A quantum dot of 23 unit cubes in four layers

Layer 1:
· A · · ·
· · · · ·
· · · · ·
· · · · ·

Layer 2:
· B C · ·
· D E F ·
G H I J K
L M N · ·

Layer 3:
· O · · ·
· P Q · ·
· R S · T
· · U · ·

Layer 4:
· V · · ·
· · · · ·
· · W · ·
· · · · ·

Layers are stacked along z, with x to the right and y up the page. Bound the lowest eigenvalue λ of the continuum −∇² in the union of A to W, with ψ = 0 on its surface. Where is the coarse lower bound's slack?

Bounds are rounded outwards (lower ones down, upper ones up). Gaps come from the printed bounds.

Enlarging the dot lowers λ, so the enclosing 5×4×4 box gives λ ≥ π²(1/25 + 1/16 + 1/16) ≥ 1.628. The ball of the same volume 23, with a radius just under 1.7642, lies lower too (Faber–Krahn), so λ ≥ π²/1.7642² ≥ 3.171. Along a wall-to-wall chord of length ℓ, the kinetic energy is at least π²/ℓ² per unit probability. Summed over the axis-parallel chords through a point, 1/ℓ² is 1/25 + 1/16 + 1/9 = 769/3600 in I; 1/25 + 1/16 + 1/4 = 141/400 in H; 1/16 + 1/16 + 1/4 = 3/8 in B; 1/16 + 1/9 + 1/4 = 61/144 in D, E and N; 1/9 + 1/9 + 1/4 = 17/36 in S; 1/9 + 1/4 + 1/4 = 11/18 in P, Q and R; and no less in A, C, F, G, J, K, L, M, O, T, U, V and W. So λ ≥ 769π²/3600 ≥ 2.108.

A plane section, which costs at least its own lowest level (certified separately), can replace two of the chords. Each cube then pays for its section and for the chord normal to it.

normal | sections and their lower bounds | a cheapest cube | λ ≥
x | CEINQSUW 3.21; ABDHMOPRV 3.34; FJ, GL, KT 12.33 | I: 3.21 + π²/25 | 3.60
y | GHIJKRSTW 4.29; DEFPQ 4.69; ABCOV 8.03; LMNU 9.35 | H: 4.29 + π²/16 | 4.90
z | BCDEFGHIJKLMN 2.01; OPQRSU 4.49; A, T, V, W 19.73 | B: 2.01 + π²/16 | 2.62

The inscribed 2×2×2 box DEHIPQRS gives λ ≤ 3π²/4 ≤ 7.403. A better trial state mixes the normalized ground states of four boxes, each extended by zero: u₁ on DEHIPQRS (2×2×2, level 7.403), u₂ on BDHOPR (1×3×2, level 13.44), u₃ on EINQSU (1×3×2, level 13.44) and u₄ on GHILMN (3×2×1, level 13.44). Where they overlap, (∫uᵢuⱼ, ∫∇uᵢ·∇uⱼ) is (0.486, 2.94) for u₁u₂ and u₁u₃; (0.154, 0.170) for u₁u₄; (0.0801, 0.00615) for u₂u₄; (0.174, 0.812) for u₃u₄. These are rounded to the safe side, and ψ = 10u₁ + u₂ + u₃ + 2u₄ has ∫ψ² ≥ 132.6164 and ∫|∇ψ|² ≤ 948.6126, so λ ≤ 7.154.

Hersch's method gives each shared face its own number p, and adds p∫ψ² over that face to the energy on one side and −p∫ψ² on the other, which changes nothing in total. Each cube then separates into intervals with these Robin coefficients at their ends (∞ at walls), and λ is at least the lowest cube's level. The table gives each interval's two coefficients and its ground state, with rounded constants and coordinates measured within the cube, and adds up the exact levels, each rounded down.

cube | x ends: ground state | y | z | level ≥
A | (∞, ∞): sin(πx) | (∞, ∞): sin(πy) | (∞, −3.7): sinh(3.70z) | 9.86 + 9.86 − 13.66 = 6.06
B | (∞, 0.7): sin(1.92x) | (−1.2, ∞): sinh(0.790(1−y)) | (3.7, 0.9): sin(1.65z + 0.42) | 3.68 − 0.63 + 2.72 = 5.77
C | (−0.7, ∞): sin(0.921(1−x)) | (−2.2, ∞): sinh(2.14(1−y)) | (∞, ∞): sin(πz) | 0.84 − 4.58 + 9.86 = 6.12
D | (∞, 0.1): sin(1.63x) | (−0.2, 1.2): sin(0.751(1−y) + 0.56) | (∞, 0): sin(πz/2) | 2.66 + 0.56 + 2.46 = 5.68
E | (−0.1, 2.5): sin(1.07(1−x) + 0.41) | (0, 2.2): cos(1.11y) | (∞, 0.5): sin(1.84z) | 1.15 + 1.22 + 3.37 = 5.74
F | (−2.5, ∞): sinh(2.46(1−x)) | (−0.2, ∞): sin(1.43(1−y)) | (∞, ∞): sin(πz) | −6.08 + 2.05 + 9.86 = 5.83
G | (∞, −3): sinh(2.98x) | (1.8, ∞): sin(2.25(1−y)) | (∞, ∞): sin(πz) | −8.91 + 5.04 + 9.86 = 5.99
H | (3, −0.1): sin(1.12x + 0.36) | (1.9, 0.2): sin(1.18y + 0.56) | (∞, 0.4): sin(1.79z) | 1.26 + 1.39 + 3.20 = 5.85
I | (0.1, 2.6): sin(1.22(1−x) + 0.44) | (1.6, 0): cos(1.01(1−y)) | (∞, 0.4): sin(1.79z) | 1.47 + 1.01 + 3.20 = 5.68
J | (−2.6, 3.2): sinh(2.60(1−x) + 1.1) | (∞, 0.2): sin(1.69y) | (∞, ∞): sin(πz) | −6.75 + 2.85 + 9.86 = 5.96
K | (−3.2, ∞): sinh(3.19(1−x)) | (∞, ∞): sin(πy) | (∞, 3.7): sin(2.54z) | −10.18 + 9.86 + 6.45 = 6.13
L | (∞, −1.3): sinh(0.978x) | (∞, −1.8): sinh(1.68y) | (∞, ∞): sin(πz) | −0.96 − 2.82 + 9.86 = 6.08
M | (1.3, −0.9): sinh(0.826x + 0.75) | (∞, −1.9): sinh(1.80y) | (∞, ∞): sin(πz) | −0.69 − 3.24 + 9.86 = 5.93
N | (0.9, ∞): sin(1.99(1−x)) | (∞, −1.6): sinh(1.43y) | (∞, 0.8): sin(1.96z) | 3.97 − 2.04 + 3.83 = 5.76
O | (∞, ∞): sin(πx) | (−2, ∞): sinh(1.92(1−y)) | (−0.9, 3.7): sinh(0.526(1−z) + 0.14) | 9.86 − 3.67 − 0.28 = 5.91
P | (∞, 0.1): sin(1.63x) | (−0.3, 2): sin(0.831(1−y) + 0.39) | (0, ∞): cos(πz/2) | 2.66 + 0.68 + 2.46 = 5.80
Q | (−0.1, ∞): sin(1.50(1−x)) | (−0.1, ∞): sin(1.50(1−y)) | (−0.5, ∞): sin(1.17(1−z)) | 2.26 + 2.26 + 1.35 = 5.87
R | (∞, −0.6): sin(1.05x) | (∞, 0.3): sin(1.74y) | (−0.4, ∞): sin(1.26(1−z)) | 1.10 + 3.03 + 1.59 = 5.72
S | (0.6, ∞): sin(1.88(1−x)) | (2.2, 0.1): sin(1.17y + 0.49) | (−0.4, 3.7): sin(0.916(1−z) + 0.24) | 3.53 + 1.36 + 0.83 = 5.72
T | (∞, ∞): sin(πx) | (∞, ∞): sin(πy) | (−3.7, ∞): sinh(3.70(1−z)) | 9.86 + 9.86 − 13.66 = 6.06
U | (∞, ∞): sin(πx) | (∞, −2.2): sinh(2.14y) | (−0.8, ∞): sin(0.759(1−z)) | 9.86 − 4.58 + 0.57 = 5.85
V | (∞, ∞): sin(πx) | (∞, ∞): sin(πy) | (−3.7, ∞): sinh(3.70(1−z)) | 9.86 + 9.86 − 13.66 = 6.06
W | (∞, ∞): sin(πx) | (∞, ∞): sin(πy) | (−3.7, ∞): sinh(3.70(1−z)) | 9.86 + 9.86 − 13.66 = 6.06

Hence λ ≥ 5.68, set by D and I, which beats the planes' 4.90. Subdividing tightens this. Each row below uses the optimal p on its grid for the lower bound, and Rayleigh–Ritz with piecewise triquadratic functions for the upper one. Graded parts grow as 1:3:5 from both ends.

parts per side | numbers p | functions | lower | upper | gap/upper | time
1 | 33 | 69 | 5.78 | 6.44 | 10% | 20 ms
2 equal | 408 | 955 | 5.94 | 6.31 | 5.9% | 90 ms
4 equal | 3840 | 9591 | 6.09 | 6.27 | 2.9% | 1.5 s
4 graded | 3840 | 9591 | 6.13 | 6.26 | 2.1% | 1.4 s
6 graded | 13608 | 34739 | 6.186 | 6.246 | 0.96% | 13 s

With undivided cubes, the best p makes all 23 levels equal, and their Lagrange multipliers act as probabilities. On the best trial state the 23 inequalities have a total slack of 6.246 − 5.78 ≈ 0.47. The shares, uncertified, are:

cube | multiplier | trial probability | slack
I | 14.9% | 15.9% | 13.4%
E | 13.3% | 13.5% | 16.0%
S | 13.5% | 12.6% | 15.6%
H | 12.1% | 12.5% | 18.4%
D | 10.5% | 11.8% | 3.6%
P | 9.7% | 9.9% | 6.6%
Q | 8.8% | 9.4% | 4.1%
R | 8.8% | 9.1% | 4.4%
N | 1.6% | 1.2% | 2.9%
B | 1.4% | 1.0% | 3.3%
M | 1.0% | 0.6% | 1.8%
U | 0.9% | 0.5% | 1.7%
C | 0.8% | 0.5% | 1.7%
J | 0.7% | 0.4% | 1.6%
O | 0.6% | 0.4% | 1.6%
F | 0.6% | 0.4% | 1.1%
G | 0.4% | 0.2% | 1.2%
W | 0.3% | 0.1% | 0.8%
the other five together | 0.1% | <0.1% | 0.2%